A copper complex with 6 nuclei, in a field

An electron spin 1/2 has H = 30 Sᶻ + Σ A S·I (model values, MHz) with 1 × ⁶³Cu (I = 3/2, A = 12), 4 × ³¹P (I = 1/2, A = 4) and 1 × ³⁵Cl (I = 3/2, A = 3). Bound the lowest energy E at M = Sᶻ + Σ Iᶻ = −7/2, 1/2 and 7/2.

Bounds are rounded outwards (lower ones down, upper ones up), and the pieces' minima and the coefficients in Hψ/ψ are rounded down. Gains and percentages come from the printed bounds.

A star of bonds has no sign problem, so by Perron–Frobenius each group's total spin K is maximal in the lowest state, K = (3/2, 2, 3/2). Give each a piece A S·K + βSᶻ − μm, with m = Sᶻ + Kᶻ. These sum to H − μM if Σβ = 30 + 2μ, and then E ≥ μM + the sum of their minima. Their lower Breit–Rabi levels are −A/4 − μm − ½√(A²(K+½)² + 2Aβm + β²), or AK/2 ± β/2 − μm in the stretched states m = ±(K+½). With μ = 0, β = (19, 6, 5) gives E ≥ −21.662 − 8.212 − 5.520 = −35.394 at every M.

Barta's bound is E ≥ min Hψ/ψ for any ψ > 0, with the off-diagonal elements made negative. View a group as 2K qubits with n up, and take ψ = Π zⁿ. To the diagonal energy, flip-flops add −Σ|A|z(2K − n)/2 with the electron up, and −Σ|A|n/(2z) with it down.

M = −7/2. The basis state Sᶻ = −1/2, Kᶻ = (1/2, −2, −3/2) gives E ≤ −(30 + 12×1/2 − 4×2 − 3×3/2)/2 = −11.75. With μ = −4 the minima are:
  A = 12, β = 13, at m = −1: −3 − 4 − ½√(24² − 312 + 13²) ≥ −17.405
  A = 4, β = 6, at m = −3/2: −1 − 6 − ½√(10² − 72 + 6²) ≥ −11.000
  A = 3, β = 3, at m = −1: −0.75 − 4 − ½√(6² − 18 + 3²) ≥ −7.349
So E ≥ −17.405 − 11.000 − 7.349 + 14 = −21.754. With z = (1.17, 0.219, 0.156), Hψ/ψ is at least:
  electron up, Σn = 1: −23.764 + 13.02n₁ + 2.438n₂ + 1.734n₃, least at (0, 0, 1): −22.03
  electron down, Σn = 2: 0.25 − 11.129n₁ − 11.133n₂ − 11.116n₃, least at (0, 2, 0): −22.016
So E ≥ −22.03 by Barta. Diagonalizing 9 states certifies [−18.8568, −18.8567], with ⟨Kᶻ⟩ ≈ (0.01, −1.83, −1.43).

M = 1/2. The basis state Sᶻ = −1/2, Kᶻ = (3/2, 1, −3/2) gives E ≤ −(30 + 12×3/2 + 4×1 − 3×3/2)/2 = −23.75. With μ = −1.5 the minima are:
  A = 12, β = 8, at m = 1: −3 + 1.5 − ½√(24² + 192 + 8²) ≥ −15.923
  A = 4, β = 11, at m = −1/2: −1 − 0.75 − ½√(10² − 44 + 11²) ≥ −8.403
  A = 3, β = 8, at m = −1: −0.75 − 1.5 − ½√(6² − 48 + 8²) ≥ −5.856
So E ≥ −15.923 − 8.403 − 5.856 − 0.75 = −30.932. With z = (1.9, 2.3, 1.1), Hψ/ψ is at least:
  electron up, Σn = 5: −57.8 + 17.4n₁ + 6.6n₂ + 3.15n₃, least at (0, 2, 3): −35.15
  electron down, Σn = 6: 0.25 − 9.158n₁ − 2.87n₂ − 2.864n₃, least at (3, 3, 0): −35.834
So E ≥ −35.834 by Barta. Diagonalizing 27 states certifies [−27.506, −27.505], with ⟨Kᶻ⟩ ≈ (1.20, 0.40, −0.71).

M = 7/2. The basis state Sᶻ = −1/2, Kᶻ = (3/2, 2, 1/2) gives E ≤ −(30 + 12×3/2 + 4×2 + 3×1/2)/2 = −28.75. With μ = −1 the minima are:
  A = 12, β = 14.2, at m = 1: −3 + 1 − ½√(24² + 340.8 + 14.2²) ≥ −18.722
  A = 4, β = 7.2, at m = 1/2: −1 + 0.5 − ½√(10² + 28.8 + 7.2²) ≥ −7.221
  A = 3, β = 6.6, at m = 0: −0.75 − ½√(6² + 6.6²) ≥ −5.210
So E ≥ −18.722 − 7.221 − 5.210 − 3.5 = −34.653. With z = (4.321, 14.96, 20.28), Hψ/ψ is at least:
  electron up, Σn = 8: −288.968 + 31.926n₁ + 31.92n₂ + 31.92n₃, least at (1, 4, 3): −33.602
  electron down, Σn = 9: 0.25 − 7.389n₁ − 2.134n₂ − 1.574n₃, least at (3, 4, 2): −33.601
So E ≥ −33.602 by Barta. Diagonalizing 9 states certifies [−31.4084, −31.4083], with ⟨Kᶻ⟩ ≈ (1.41, 1.73, 0.80).

Each bound's distance from the upper end of E's enclosure, relative to that end's gain below the basis state. The last two bounds optimize a log ψ that is quadratic in the n's:
M | gain | pieces | Barta | quadratic, lower | quadratic, upper
−7/2 | 7.1067 | 41% | 45% | −18.8568 (<0.01%) | −18.8567 (<0.01%)
1/2 | 3.755 | 91% | 222% | −28.17 (18%) | −27.480 (0.67%)
7/2 | 2.6583 | 122% | 83% | −31.4084 (<0.01%) | −31.4083 (<0.01%)